Is Seidl's plan optimal for four electrons with a softened Coulomb repulsion?

On a continuous line, the unit cells from x = 0 to 7 have constant densities ρ = A 0.6, B 0.75, C 0.7, D 0.25, E 0.7, F 0.25, G 0.75. Pairs at distance d repel with w = 1/√(d² + 6.25). V is the least mean repulsion of any plan, a joint distribution of the 4 positions with density ρ.

Bounds on V are rounded outwards (lower ones down, upper ones up), and percentages come from the printed numbers. Numbers after “at least” are rounded down, and those after “within” up, as is the constant κ.

With ∫xρ = 13.45 and ∫x²ρ ≈ 63.033, the mean d² of a pair is at most (2/3)(63.033 − 180.903/4) ≈ 11.87, which would need a fixed centre of mass. As w is falling and convex in d², V ≥ 1.409.

The running totals of ρ are 0.6, 1.35, 2.05, 2.3, 3, 3.25, 4. Seidl's plan puts particles where they reach t, t + 1, t + 2 and t + 3, for t uniform in (0, 1), moving linearly through
t | positions | repulsion, at the unrounded positions
0 | 0, 1.53, 2.93, 5 | 1.671
0.05 | 0.08, 1.6, 3, 5.2 | 1.655
0.25 | 0.42, 1.87, 3.8, 6 | 1.571
0.3 | 0.5, 1.93, 4, 6.07 | 1.567
0.35 | 0.58, 2, 4.07, 6.13 | 1.569
0.6 | 1, 2.36, 4.43, 6.47 | 1.579
1 | 1.53, 2.93, 5, 7 | 1.579
Integrating over t gives V ≤ 1.587815. The plan would be optimal if w were convex in d, but w is concave below d ≈ 1.77. The tangent at d = 3.19 stays under w down to 0, and using it on that stretch makes w convex and gives V ≥ 1.554584. The two differ because neighbours come within 1.36.

A plan on cell centres becomes a continuous one, with the same distances, when all particles slide together across their cells. This one gives V ≤ 1.5917:
probability | cells | d | repulsion, rounded
0.05 | ACCF | 2, 2, 5, 0, 3, 3 | 0.3123 + 0.3123 + 0.1789 + 0.4000 + 0.2561 + 0.2561 = 1.7157
0.25 | ACDG | 2, 3, 6, 1, 4, 3 | 0.3123 + 0.2561 + 0.1538 + 0.3714 + 0.2120 + 0.2561 = 1.5617
0.3 | ACEG | 2, 4, 6, 2, 4, 2 | 0.3123 + 0.2120 + 0.1538 + 0.3123 + 0.2120 + 0.3123 = 1.5147
0.2 | BBEF | 0, 3, 4, 3, 4, 1 | 0.4000 + 0.2561 + 0.2120 + 0.2561 + 0.2120 + 0.3714 = 1.7076
0.15 | BBEG | 0, 3, 5, 3, 5, 2 | 0.4000 + 0.2561 + 0.1789 + 0.2561 + 0.1789 + 0.3123 = 1.5823
0.05 | BCEG | 1, 3, 5, 2, 4, 2 | 0.3714 + 0.2561 + 0.1789 + 0.3123 + 0.2120 + 0.3123 = 1.6430

For a lower bound, take any plan and round each coordinate up or down at random, independently and without bias, to a mesh of spacing h. That adds a variance of h²/6 on average, so if w″ ≤ κ the repulsion rises by at most κh²/6 for each pair, or κh² in all. Here w″ peaks at d² = 9.375, and κ = 0.013 suffices. Whatever the plan, each cell's weight goes equally to its ends, giving node occupations m. So for any potential u on the nodes, the rounded plan costs at least the mesh bound, Σmu + min(repulsion − Σu), minimized over all their configurations. For h = 1, with an optimal u rounded:
x = 0, 1, 2, 3, 4, 5, 6, 7: m = 0.3, 0.675, 0.725, 0.475, 0.475, 0.475, 0.5, 0.375; u = 0.0438, 0.1719, 0.2696, 0.3, 0.2671, 0.223, 0.1144, 0
Rounded down, Σmu is 0.75713 and the minimum is 0.81994, with particles at 0, 3, 3 and 6.

Finer meshes, with upper bounds from sliding plans across cells of side h (the best of which stands for V in gap/V), give
h | nodes | mesh bound | κh², rounded up | V ≥ | V ≤ | gap/V | time
1 | 8 | 1.5770 | 0.0130 | 1.5640 | 1.5917 | 1.7% | 0.01 s
1/2 | 15 | 1.5810 | 0.0033 | 1.5777 | 1.5858 | 0.51% | 0.02 s
1/4 | 29 | 1.58240 | 0.00082 | 1.58158 | 1.58358 | 0.13% | 0.07 s
1/8 | 57 | 1.58275 | 0.00021 | 1.58254 | 1.58305 | 0.032% | 0.6 s
1/16 | 113 | 1.582841 | 0.000051 | 1.582790 | 1.582909 | 0.0075% | 4 s

In the finest mesh plan, particles can coincide, and the centre of mass has variance 0.083, against 0.24 in Seidl's. A particle's mean distance to its nearest neighbour, by its cell, is (uncertified)
cell | A | B | C | D | E | F | G
Seidl's plan | 1.44 | 1.41 | 1.38 | 1.73 | 2.03 | 2.19 | 2.04
mesh plan | 1.90 | 0.62 | 1.21 | 1.14 | 1.75 | 1.36 | 2.32

The best of these bounds are 1.582790 ≤ V ≤ 1.582909, so Seidl's plan is too high by at least 0.30%. Changing the range in w = 1/√(d² + s), and taking the better of the mesh h = 1/8 and the bounds from Seidl's plan:
s | V ≥ | V ≤ | Seidl's plan | which is
1 | 2.1783 | 2.1784 | 2.1784 | optimal, as the tangent at d = 1.28 leaves w unchanged at all its distances
2.25 | 1.96406 | 1.96503 | 1.96503 | within 0.050%, but not proved optimal
16 | 1.19041 | 1.19062 | 1.19761 | too high by at least 0.58%
56.25 | 0.73284 | 0.73291 | 0.73549 | too high by at least 0.35%